Is the ground state in a magnetic field rotationally symmetric?

(a) A particle in the plane has H = −∇² − BL + B²r²/4 + v, with L its angular momentum, B = 6 and v = r⁴ + 2/r. Let E(m) be its lowest energy with L = m. Without a field the ground state has m = 0. Prove or refute that it still has.
(b) As in (a), with v = r⁴ + 8/r.
(c) As in (a), with v = r⁴ + 16/r.

Bounds are rounded outwards (lower ones down, upper ones up). Differences and percentages come from the rounded numbers as printed.

(a) For ψ = rᵐe^(imθ)f(r) with m ≥ 0, f is a radial function in 2m + 2 dimensions with V = v + B²r²/4 − mB, and E(−m) = E(m) + 2mB.

For m = 2, V = r⁴ + 9r² − 12 + 2/r. The state f = e^(−a²r²/2) has ⟨rⁿ⁺²⟩/⟨rⁿ⟩ = (n + 6)/(2a²) and ⟨r⟩ = 15√π/(16a), and kinetic energy 3a². So ⟨H⟩ = 3a² + 12/a⁴ + 27/a² − 12 + 3√π·a/4, which has a minimum near a = 1.79, and a = 7/4 gives E(2) ≤ 147/16 + 3072/2401 + 432/49 − 12 + 21√π/16 < 9.61.

For m = 0, V = r⁴ + 9r² + 2/r. For real W(r), integrating ‖ψ′ + Wψ‖² by parts gives H = A†A + U, with A = d/dr + W and U = V + div W − W², where div W = W′ + W/r (it is enough to treat ψ that vanish near r = 0). As A†A ≥ 0, E(0) ≥ inf U, and a number lies under U if the difference can be written with no negative term. With W = br + a, U = r⁴ + (9 − b²)r² − 2abr + 2b − a² + (a + 2)/r, and inf U is largest near a = −1.23 and b = 3.96. For W = 23r/6 − 7/6,
  div W = 23/3 − 7/(6r) and W² = 529r²/36 − 161r/18 + 49/36
  U = r⁴ − 205r²/36 + 161r/18 + 227/36 + 5/(6r)
  r(U − 11) = r⁵ − 205r³/36 + 161r²/18 − 169r/36 + 5/6 = (r − 1/2)²[(r − 1)²(r + 3) + r/18 + 23/96] + (49/96)(r − 3/14)² ≥ 0
so E(0) ≥ 11.

So the claim is false. Uncertified, the levels for m = 0 to 4 are 11.456, 9.681, 9.560, 9.933 and 10.592. The proved E(0) − E(2) ≥ 11 − 9.61 = 1.39 is 73% of the numerical difference.

(b) For m = 3, V = r⁴ + 9r² − 18 + 8/r. The state f = e^(−a²r²/2) has ⟨rⁿ⁺²⟩/⟨rⁿ⟩ = (n + 8)/(2a²) and ⟨r⟩ = 35√π/(32a), and kinetic energy 4a². So ⟨H⟩ = 4a² + 20/a⁴ + 36/a² − 18 + 5√π·a/2, which has a minimum near a = 1.75, and a = 5/3 gives E(3) ≤ 100/9 + 324/125 + 324/25 − 18 + 25√π/6 < 16.05.

For m = 0, V = r⁴ + 9r² + 8/r. With W = ar², U = (1 − a²)r⁴ + 9r² + 3ar + 8/r, and inf U is largest near a = 1.00. For W = r²,
  div W = 3r and W² = r⁴
  U = 9r² + 3r + 8/r
  r(U − 143/8) = 9r³ + 3r² − 143r/8 + 8 = 9r(r − 2/3)² + 15(r − 35/48)² + 19/768 ≥ 0
so E(0) ≥ 143/8 > 17.87.

So the claim is false. Uncertified, the levels for m = 0 to 5 are 21.706, 17.821, 16.296, 15.793, 15.855 and 16.289. The proved E(0) − E(3) ≥ 17.87 − 16.05 = 1.82 is 31% of the numerical difference.

(c) For m = 5, V = r⁴ + 9r² − 30 + 16/r. The state f = e^(−a²r²/2) has ⟨rⁿ⁺²⟩/⟨rⁿ⟩ = (n + 12)/(2a²) and ⟨r⟩ = 693√π/(512a), and kinetic energy 6a². So ⟨H⟩ = 6a² + 42/a⁴ + 54/a² − 30 + 63√π·a/16, which has a minimum near a = 1.78, and a = 7/4 gives E(5) ≤ 147/8 + 1536/343 + 864/49 − 30 + 441√π/64 < 22.70.

For m = 0, V = r⁴ + 9r² + 16/r. With W = ar², U = (1 − a²)r⁴ + 9r² + 3ar + 16/r, and inf U is largest near a = 1.00. For W = r²,
  div W = 3r and W² = r⁴
  U = 9r² + 3r + 16/r
  r(U − 138/5) = 9r³ + 3r² − 138r/5 + 16 = 9r(r − 1)² + 21(r − 61/70)² + 37/700 ≥ 0
so E(0) ≥ 138/5 = 27.6.

So the claim is false. Uncertified, the levels for m = 0 to 5 are 31.688, 27.053, 24.495, 23.165, 22.592 and 22.532. The proved E(0) − E(5) ≥ 27.6 − 22.7 = 4.9 is 54% of the numerical difference.